Lowest level of a polyomino of 17 squares with free, hard and attractive walls

· · A · · · ·
· B C D E F G
· H I J K L ·
M N O P Q · ·

In the union of these 17 unit squares, a particle has the energy ∫|∇ψ|² + ∮αψ², so that ∂ψ/∂n + αψ = 0 on the boundary. Here α = −0.5 along the right of L; α = ∞ (hard, ψ = 0) along the top of DEFG, the right of Q and the right of G; and α = 0 (free, or Neumann) on every other wall. Bound the lowest eigenvalue λ, in the continuum, and decide its sign. Then bound the probabilities of some well-occupied squares.

Bounds, including those on probabilities, are rounded outwards (lower ones down, upper ones up). Gaps and the probabilities' ranges come from the printed numbers.

Along a straight run of squares, the energy per unit probability is at least the lowest level of an interval with the same length and end coefficients.

direction | runs | length | α at the ends | level ≥
along x | A | 1 | 0, 0 | 0
along x | BCDEFG | 6 | 0, ∞ | 0.068
along x | HIJKL | 5 | −0.5, 0 | −0.257
along x | MNOPQ | 5 | 0, ∞ | 0.098
along y | ACIO | 4 | 0, 0 | 0
along y | BHN | 3 | 0, 0 | 0
along y | DJP, EKQ | 3 | 0, ∞ | 0.274
along y | FL | 2 | 0, ∞ | 0.616
along y | G | 1 | 0, ∞ | 2.467
along y | M | 1 | 0, 0 | 0

No square's two runs are cheaper than H's, so slicing gives λ ≥ −0.257.

From above, try a piecewise bilinear ψ with these corner values:

 ·  ·  3  5  ·  ·  ·  ·
 · 11  7  0  0  0  0  0
 · 12 10  6  3  1  0  0
19 16 13  9  5  0  1  ·
19 18 14 10  5  0  ·  ·

Summed over A to Q, ∫|∇ψ|² = (120 + 82 + 312 + 144 + 34 + 4 + 0 + 112 + 150 + 112 + 84 + 4 + 34 + 88 + 102 + 124 + 150)/6 = 276 and ∫ψ² = (546 + 3640 + 1344 + 252 + 52 + 4 + 0 + 5908 + 3324 + 1246 + 222 + 10 + 11680 + 8416 + 4812 + 1954 + 300)/36 = 7285/6. The integral of ψ² is 1/3 where α = −0.5. So λ ≤ 331/1457 ≤ 0.2272.

Hersch's method gives each shared edge its own number p, and adds p∫ψ² over that edge to the energy on one side and −p∫ψ² on the other, which changes nothing in total. Each square then separates into intervals with these Robin coefficients at their ends (α at walls), and λ is at least the lowest square's level. The table gives each interval's two coefficients and its ground state, with rounded constants and coordinates measured within the square, and adds up the exact levels, each rounded down.

square | x ends: ground state | y ends: ground state | level ≥
A | (0, 0): 1 | (0.16, 0): cos(0.390(1−y)) | 0.151
B | (0, 0.23): cos(0.462x) | (−0.06, 0): cosh(0.247(1−y)) | 0.213 − 0.062 = 0.151
C | (−0.23, 1.19): sin(0.718(1−x) + 0.54) | (−0.19, −0.16): cosh(0.601(1−y) − 0.27) | 0.515 − 0.361 = 0.154
D | (−1.19, 0.55): cosh(1.27(1−x) + 0.46) | (−0.33, ∞): sin(1.33(1−y)) | −1.606 + 1.761 = 0.155
E | (−0.55, 0.2): cosh(0.720(1−x) + 0.29) | (−0.76, ∞): sin(0.828(1−y)) | −0.519 + 0.686 = 0.167
F | (−0.2, 1.67): sin(0.866(1−x) + 0.48) | (−1.19, ∞): sinh(0.769(1−y)) | 0.749 − 0.593 = 0.156
G | (−1.67, ∞): sinh(1.52(1−x)) | (0, ∞): cos(πy/2) | −2.300 + 2.467 = 0.167
H | (0, 0.26): cos(0.489x) | (−0.13, 0.06): cosh(0.282(1−y) + 0.22) | 0.238 − 0.080 = 0.158
I | (−0.26, 0.44): sin(0.249(1−x) + 0.51) | (−0.08, 0.19): cos(0.302y + 0.26) | 0.061 + 0.091 = 0.152
J | (−0.44, 0.72): sinh(0.183(1−x) + 0.26) | (−0.09, 0.33): cos(0.441y + 0.20) | −0.034 + 0.194 = 0.160
K | (−0.72, 0.1): cosh(0.928(1−x) + 0.11) | (0.38, 0.76): cos(1.01y − 0.36) | −0.861 + 1.014 = 0.153
L | (−0.1, −0.5): cosh(0.825x − 0.12) | (0, 1.19): cos(0.915y) | −0.681 + 0.837 = 0.156
M | (0, 0.16): cos(0.390x) | (0, 0): 1 | 0.151
N | (−0.16, 0.23): cos(0.180x + 0.73) | (0, 0.13): cos(0.353y) | 0.032 + 0.124 = 0.156
O | (−0.23, 0.4): cos(0.272x + 0.70) | (0, 0.08): cos(0.279y) | 0.073 + 0.077 = 0.150
P | (−0.4, 0.79): sin(0.256(1−x) + 0.31) | (0, 0.09): cos(0.296y) | 0.065 + 0.087 = 0.152
Q | (−0.79, ∞): sin(0.777(1−x)) | (0, −0.38): cosh(0.658y) | 0.604 − 0.434 = 0.170

Hence λ ≥ 0.150, set by O. Subdividing tightens this. Each row below uses the optimal p on its grid for the lower bound, and Rayleigh–Ritz with piecewise biquadratic functions for the upper one. The best trial state's kinetic energy is 0.192. Graded parts grow as 1:3:5:… from both ends.

parts per side | numbers p | functions | lower | upper | gap/kinetic energy | time
1 | 23 | 77 | 0.154 | 0.205 | 27% | 10 ms
2 equal | 114 | 291 | 0.167 | 0.199 | 17% | 20 ms
4 graded | 500 | 1127 | 0.179 | 0.194 | 7.8% | 70 ms
8 graded | 2088 | 4431 | 0.1851 | 0.1910 | 3.1% | 0.3 s
16 graded | 8528 | 17567 | 0.1876 | 0.1901 | 1.3% | 1.4 s

The attraction is too weak to pull λ below zero, which the printed certificate is the first to prove.

Add a potential ±v where the ground state has probability P. As a trial state it gives λ(±v) ≤ λ ± vP, so with λ ≤ 0.1901, Hersch's lower bounds on λ(+v) and λ(−v) confine P.

place | v | λ(+v) ≥ | λ(−v) ≥ | proved range of P | best trial state
M | 0.1 | 0.2086 | 0.1613 | 18.5% to 28.8% | 24.0%
N | 0.2 | 0.2194 | 0.1511 | 14.6% to 19.5% | 17.3%
H | 0.5 | 0.2463 | 0.1149 | 11.2% to 15.1% | 13.1%
O | 0.5 | 0.2313 | 0.1294 | 8.2% to 12.2% | 10.1%